The bottom of a frustrated band on an infinite decorated chain of three sites per cell

The operator cᵢ† puts a particle on site i. H is the sum of h over all shifts of the site numbers by multiples of 3. Enclose the lowest one-particle energy E₀ for
  (a) h = (−c₁†c₂ + c₁†c₃ − c₁†c₄ + c₁†c₅ + c₂†c₄ + c₃†c₄ + h.c.)
  (b) h = (c₁†c₂ + 2c₁†c₃ + c₁†c₄ − c₁†c₅ + 2c₂†c₄ + c₃†c₄ + h.c.) + c₃†c₃
  (c) h = (2c₁†c₂ + c₁†c₃ + 2c₁†c₄ − c₁†c₅ + c₂†c₄ + 2c₃†c₄ + h.c.) + c₁†c₁ − c₂†c₂ − c₃†c₃
  (d) h = (c₁†c₂ + c₁†c₃ + c₁†c₄ + c₁†c₅ − 2c₂†c₄ − 2c₃†c₄ + h.c.) − c₁†c₁ − c₂†c₂ − c₃†c₃

Bounds, including intermediate ones, are rounded outwards (lower ones down, upper ones up). Percentages come from the rounded numbers as printed.

(a) For amplitudes that gain a phase z = exp(ik) per cell, H becomes
  [−z − z⁻¹, −1 + z + z⁻¹, 1 + z⁻¹]
  [−1 + z⁻¹ + z, 0, 0]
  [1 + z, 0, 0]
Making every hopping negative can only lower E₀, as replacing ψ by |ψ| shows. The least ratio Hψ/ψ of any positive ψ is then a lower bound (Barta). With all hoppings negative and z = 1, (8, 5, 4) goes to (−39, −24, −16), so E₀ ≥ −39/8 ≥ −4.88.

With the true signs, and x = cos k in [−1, 1], the leading minors of H + 3.5 are
  −2x + 3.5 ≥ 1.5, least at x = 1
  −4x² − 3x + 11.25 ≥ 4.25, least at x = 1
  −14x² − 17.5x + 32.375 ≥ 0.875, least at x = 1
The last is never negative and the others are positive, so by Sylvester's criterion E₀ ≥ −3.5. But det(H + 3.4) = −13.6x² − 16.32x + 29.104 is −0.816 at x = 1, so a level lies below −3.4.

Hence −3.5 ≤ E₀ ≤ −3.4, a gap of 2.9% of the upper bound's depth below the spectrum's mean (at 0). Numerically (uncertified) E₀ ≈ −3.4495, so the lower bound has 51% of the slack.

(b) Now H(z) is
  [z + z⁻¹, 1 − z + 2z⁻¹, 2 + z⁻¹]
  [1 − z⁻¹ + 2z, 0, 0]
  [2 + z, 0, 1]
With all hoppings negative and z = 1, (9, 6, 4) goes to (−54, −36, −23), so E₀ ≥ −6.

With the true signs, the leading minors of H + 3.8 are
  2x + 3.8 ≥ 1.8, least at x = −1
  8x² + 5.6x + 4.44 ≥ 3.46, least at x = −0.35
  38.4x² + 11.68x + 2.312 ≥ 1.4238, least at x ≈ −0.152
So E₀ ≥ −3.8. But det(H + 3.7) = 37.6x² + 10.58x − 1.157 is −1.839 at x = −0.1, so a level lies below −3.7.

Hence −3.8 ≤ E₀ ≤ −3.7, a gap of 2.5% of the upper bound's depth below the spectrum's mean (at 1/3). Numerically E₀ ≈ −3.7580, so the upper bound has 58% of the slack.

(c) Now H(z) is
  [1 + 2z + 2z⁻¹, 2 − z + z⁻¹, 1 + 2z⁻¹]
  [2 − z⁻¹ + z, −1, 0]
  [1 + 2z, 0, −1]
With all hoppings negative and z = 1, (6, 4, 3) goes to (−43, −28, −21), so E₀ ≥ −43/6 ≥ −7.17.

With the true signs, the leading minors of H + 4.5 are
  4x + 5.5 ≥ 1.5, least at x = −1
  4x² + 14x + 11.25 ≥ 1.25, least at x = −1
  14x² + 35x + 21.875 ≥ 0.875, least at x = −1
So E₀ ≥ −4.5. But det(H + 4.4) = 13.6x² + 32.64x + 18.224 is −0.816 at x = −1, so a level lies below −4.4.

Hence −4.5 ≤ E₀ ≤ −4.4, a gap of 2.5% of the upper bound's depth below the spectrum's mean (at −1/3). Numerically E₀ ≈ −4.4495, so the lower bound has 51% of the slack.

(d) Now H(z) is
  [−1 + z + z⁻¹, 1 + z − 2z⁻¹, 1 − 2z⁻¹]
  [1 + z⁻¹ − 2z, −1, 0]
  [1 − 2z, 0, −1]
With all hoppings negative and z = 1, (6, 4, 3) goes to (−43, −28, −21), so E₀ ≥ −43/6 ≥ −7.17.

With the true signs, the leading minors of H + 5.8 are
  2x + 4.8 ≥ 2.8, least at x = −1
  8x² + 11.6x + 13.04 ≥ 8.835, least at x = −0.725
  38.4x² + 74.88x + 38.592 ≥ 2.088, least at x = −0.975
So E₀ ≥ −5.8. But det(H + 5.7) = 37.6x² + 72.38x + 33.323 is −1.457 at x = −1, so a level lies below −5.7.

Hence −5.8 ≤ E₀ ≤ −5.7, a gap of 2.1% of the upper bound's depth below the spectrum's mean (at −1). Numerically E₀ ≈ −5.7428, so the lower bound has 57% of the slack.